Zero-range trimers of two identical ³⁹K bosons and one ²³Na atom

Two identical ³⁹K bosons and one ²³Na atom are at rest in the continuum, with orbital angular momentum L = 0. Units are such that ħ²/2m = 23/39 and 1. The ³⁹K–²³Na pairs alone have zero-range s-wave forces, which act only while the third particle's wave number q is below Λ = 1. The scattering length is a = −50, −200, −3000, ∞, 1000, 100 or 40. Enclose the trimers' energies E = −B.

Bounds and ranges are rounded outwards (lower ends down, upper ends up), with λ rounded up. Percentage excesses and successive ratios come from the printed bounds.

Counting levels. Below the dimer threshold, the number of levels under −B equals the number of eigenvalues above 1 of the Skorniakov–Ter-Martirosian kernel K(q, q′) on 0 < q < Λ (Birman–Schwinger). With k = ħ²/2m, a pair ij and its spectator l have kinetic energy κp² + νq², where κ = kᵢ + kⱼ and ν = kₗ + kᵢkⱼ/κ, and d(q) is the pair's inverse scattering amplitude. Passing a particle k from a pair κ to a pair κ′ contributes w/(π sin φ) times the Legendre function Q₀(z) = artanh(1/z), where sin φ = k/√(κκ′) and w counts the exchanges:
³⁹K–²³Na has κ = 62/39 and ν ≈ 0.9607, so d(q) = √(0.6043q² + (39/62)B) − 1/a;
w = 1 and sin φ ≈ 0.6290 give K ≈ 0.5060 Q₀[((62/39)q² + (62/39)q′² + B)/(2qq′)]/√(d(q) d(q′)).
These decimals are rounded, and everything is calculated from the unrounded κ, ν and sin φ.

Scale invariance. At B = 1/a = 0 and without the cut-off, K multiplies q^(is − 1/2) by 2w sinh(φs)/[s sin 2φ cosh(πs/2)]. At s = 0 and φ ≈ 0.68031 this becomes 2wφ/sin 2φ, which is at most λ = 1.392. It falls to 1 at s₀ ∈ [0.56866, 0.56867], so when every a is infinite there is an Efimov tower, with energy ratios tending to exp(2π/s₀) ≈ 6.29×10⁴. Since Q₀ is positive and falls as B grows, Schur's test rules out levels below −B if d(q) ≥ λq√(ν/κ) for all q < Λ. Take a = −200. The worst q is Λ, so B ≤ κ(λΛ√(ν/κ) + 1/a)² − νΛ² ≤ 0.884.

Sharper tests. A trace of K² or K⁴ below 1 also excludes levels. For two-sided bounds, K is interpolated at n Gauss points on each of about 12 panels (more at shallower depths). Analyticity bounds the error in the Hilbert–Schmidt norm by a δ ∝ 3⁻ⁿ, and no eigenvalue moves by more. For the lowest level:
test | B ≥ | B ≤ | its excess over the best lower bound | time
Schur's test | – | 0.884 | 2.1×10⁶% | <0.01 s
tr K² < 1 | – | 0.000993 | 2269% | 0.05 s
tr K⁴ < 1 | – | 0.000115 | 174% | 0.07 s
n = 7, δ ≈ 0.15 | – | 0.00468 | 11064% | 0.05 s
n = 10, δ ≈ 0.0055 | 5.5×10⁻⁶ | 9.9×10⁻⁵ | 136% | 0.1 s
n = 14, δ ≈ 6.8×10⁻⁵ | 4.16×10⁻⁵ | 4.23×10⁻⁵ | 0.91% | 0.1 s
n = 19, δ ≈ 2.8×10⁻⁷ | 4.19187×10⁻⁵ | 4.19229×10⁻⁵ | 0.010% | 0.2 s
At that level K's largest eigenvalues in size are about 1.000, 0.533, 0.268, 0.135 and 0.070; all but the 1 are slack in the traces. As the depth below threshold shrinks, the three highest eigenvalues rise (uncertified; the trace runs over all, unrounded):
depth | first | second | third | tr K²
0.004 | 0.8178 | 0.2915 | 0.0993 | 0.7650
0.0004 | 0.9465 | 0.4408 | 0.1911 | 1.136
4×10⁻⁵ | 1.001 | 0.5346 | 0.2690 | 1.385
4×10⁻⁶ | 1.015 | 0.5700 | 0.3097 | 1.494
4×10⁻⁷ | 1.017 | 0.5770 | 0.3210 | 1.523
4×10⁻⁹ | 1.017 | 0.5780 | 0.3229 | 1.529
4×10⁻¹¹ | 1.017 | 0.5781 | 0.3229 | 1.529

The spectrum, with n = 19 (14 for the last column) and up to five levels. Depths are measured from the threshold.
a | threshold B | depths of the levels | any other is shallower than
−50 | 0 | none found | 1×10⁻¹¹
−200 | 0 | [4.191×10⁻⁵, 4.193×10⁻⁵] | 1×10⁻¹¹
−3000 | 0 | [0.0003707, 0.0003708] | 1×10⁻¹¹
∞ | 0 | [0.00040048, 0.00040050]; [6.3672×10⁻⁹, 6.3678×10⁻⁹] | 1×10⁻¹¹
1000 | 1.590×10⁻⁶ | [0.0004925, 0.0004926]; [6.248×10⁻⁷, 6.249×10⁻⁷] | 2×10⁻¹⁰
100 | 0.0001590 | [0.001434, 0.001435] | 2×10⁻⁸
40 | 0.0009936 | [0.003290, 0.003291] | 1×10⁻⁷
At a = ∞ successive ratios lie in [62891, 62901], against the limit of about 6.29×10⁴. At a = −200 and −3000 the trimer is Borromean, as no pair binds.